Quantum bond vibrations in a C₃₀H₁₈²⁺ skeleton with seven six-membered rings

In a Su–Schrieffer–Heeger model without Coulomb terms, 28 π electrons in all, each of spin ½, move on 30 carbon atoms, bonded along 1–2–3–4–5–6–7–8–9–10–1, 3–8, 5–14–13–12–11–6, 11–18–17–16–15–12, 15–22–21–20–19–16, 19–26–25–24–23–20, 24–30–29–28–27–25. The one-electron matrix h has −t on each of the 36 bonds, and each t is the coordinate of its own untruncated oscillator, with the potential (t − 1)²/κ and the quantum ω. In units of an unstrained bond's hopping, κ = 0.6 and ω = 0.05. Enclose the ground energy E, counted from the free oscillators' zero-point energy.

Bounds are rounded outwards (lower ones down, upper ones up), and both terms of a bond's energy are rounded so as to lower it. The tables' gaps come from the printed numbers.

At t = 1, det(x + h) = (x¹⁵ + 2x¹⁴ − 16x¹³ − 31x¹² + 98x¹¹ + 183x¹⁰ − 297x⁹ − 530x⁸ + 481x⁷ + 807x⁶ − 413x⁵ − 633x⁴ + 170x³ + 226x² − 24x − 25)(x¹⁵ − 2x¹⁴ − 16x¹³ + 31x¹² + 98x¹¹ − 183x¹⁰ − 297x⁹ + 530x⁸ + 481x⁷ − 807x⁶ − 413x⁵ + 633x⁴ + 170x³ − 226x² − 24x + 25). The occupied Hückel levels are −2.561, −2.413, −2.217, −1.977, −1.679, −1.550, −1.446, −1.327, −1.273, −1.114, −1.073, −0.864, −0.770, −0.460, which before rounding give −41.450. A Lewis structure that doubles 1–10, 2–3, 4–5, 6–7, 8–9, 11–18, 12–15, 13–14, 16–17, 19–26, 20–23, 21–22, 24–30, 25–27, at t = 1.6, gives E ≤ −14·2.6 = −36.4.

At any geometry the electrons' energy is at least −tr|X| − 2μ, with X = h − μ, and tr|X| ≤ tr(A + XA⁻¹X)/2 for every matrix A > 0. That is quadratic in the t's, so H lies above a set of softened harmonic oscillators. For μ = 0 and a diagonal A, each atom adds −A/2. A bond gains −ct², with c the mean of 1/A on its two atoms, and its ground energy is −c/(1 − κc) + (ω/2)(√(1 − κc) − 1).
A = 2.2, as in McClelland's bound, gives E ≥ −30·1.1 − 36(0.625 + 0.0037) = −55.6332. Better, take A = 2 on the 18 atoms with two bonds and 2.4 on the twelve atoms with three bonds:
nine bonds of type 2–2: c = 1/2, 1 − κc = 7/10, energy −0.7143 − 0.0041
18 bonds of type 2–3: c = 11/24, 1 − κc = 29/40, energy −0.6322 − 0.0038
nine bonds of type 3–3: c = 5/12, 1 − κc = 3/4, energy −0.5556 − 0.0034
So E ≥ −(18·2 + 12·2.4)/2 − 9·0.7184 − 18·0.636 − 9·0.559 = −55.3446.

From above, relaxing the bonds to t = 1 + κp, with p the bond order, moves the levels to −3.40, −3.22, −2.97, −2.66, −2.28, −2.11, −1.96, −1.82, −1.75, −1.48, −1.46, −1.17, −1.07, −0.67, at an elastic cost of 7.300. From the unrounded levels, that determinant gives E ≤ −48.731, and mixing in states with one phonon and one electron–hole pair gives E ≤ −48.792 (80 ms). The unrounded levels' HOMO–LUMO gap goes from 0.064 to 0.144. The tables give upper minus lower bound relative to the upper bound's gain over Hückel, here 7.342. The choice A = |X|, with μ at the Fermi level, makes the inequality exact at one geometry. At the relaxed one its diagonal is 1.85, 1.77, 2.15, 1.66, 2.14, 2.11, 1.70, 2.14, 1.78, 1.84, 2.08, 2.08, 1.79, 1.74, 2.08, 2.08, 1.78, 1.78, 2.11, 2.14, 1.74, 1.79, 1.66, 2.15, 2.14, 1.70, 1.78, 1.84, 1.85, 1.77. The first two rows are worked above, and the last bound is a separate certificate with a full matrix A.
A | E ≥ | gap
a number | −55.6332 | 93%
by number of bonds | −55.3446 | 89%
|X| with every t ≈ 1.35 | no bound: the oscillators are unstable | undefined
|X| at the relaxed geometry | no bound: the oscillators are unstable | undefined
optimized (80 ms) | −49.136 | 4.7%

The optimized A leaves frequencies of 0.39 to 0.85 times ω. Against the determinant it loses 0.405, 22% of that in the potential's minimum and 78% in zero-point energy, while the phonon admixture gains 0.061. Uncertified:
bonds | Hückel p | relaxed t | mean t in the lower bound
1–2, 29–30 | 0.69 | 1.43 | 1.42
1–10, 28–29 | 0.62 | 1.36 | 1.37
2–3, 24–30 | 0.55 | 1.32 | 1.33
3–4, 23–24 | 0.59 | 1.36 | 1.34
3–8, 24–25 | 0.50 | 1.30 | 1.30
4–5, 20–23 | 0.55 | 1.33 | 1.34
5–6, 19–20 | 0.49 | 1.29 | 1.29
5–14, 20–21 | 0.57 | 1.35 | 1.32
6–7, 19–26 | 0.65 | 1.41 | 1.38
6–11, 16–19 | 0.45 | 1.25 | 1.27
7–8, 25–26 | 0.54 | 1.32 | 1.33
8–9, 25–27 | 0.58 | 1.35 | 1.34
9–10, 27–28 | 0.68 | 1.42 | 1.41
11–12, 15–16 | 0.52 | 1.31 | 1.32
11–18, 16–17 | 0.61 | 1.38 | 1.33
12–13, 15–22 | 0.61 | 1.38 | 1.34
12–15 | 0.42 | 1.24 | 1.27
13–14, 21–22 | 0.63 | 1.37 | 1.41
17–18 | 0.65 | 1.38 | 1.42

one change | range of relaxed t | E ≥, relaxed A | E ≥, optimized A | E ≤ | gap
ω = 0.03 | as above | unstable | −49.004 | −48.769 | 3.2%
ω = 0.3 | as above | unstable | −50.398 | −49.031 | 18%
ω = 0.5 | as above | unstable | −51.244 | −49.179 | 27%
ω = 1 | as above | unstable | −53.138 | −49.465 | 46%
κ = 0.1 | 1.04 to 1.07 | −42.781 | −42.756 | −42.674 | 6.7%
κ = 0.2 | 1.08 to 1.14 | −44.116 | −44.041 | −43.898 | 5.8%
κ = 0.3 | 1.12 to 1.21 | unstable | −45.319 | −45.122 | 5.4%
κ = 1.2 | 1.44 to 1.91 | unstable | −56.798 | −56.149 | 4.4%
κ = 1.5 | 1.53 to 2.17 | unstable | −60.694 | −59.843 | 4.6%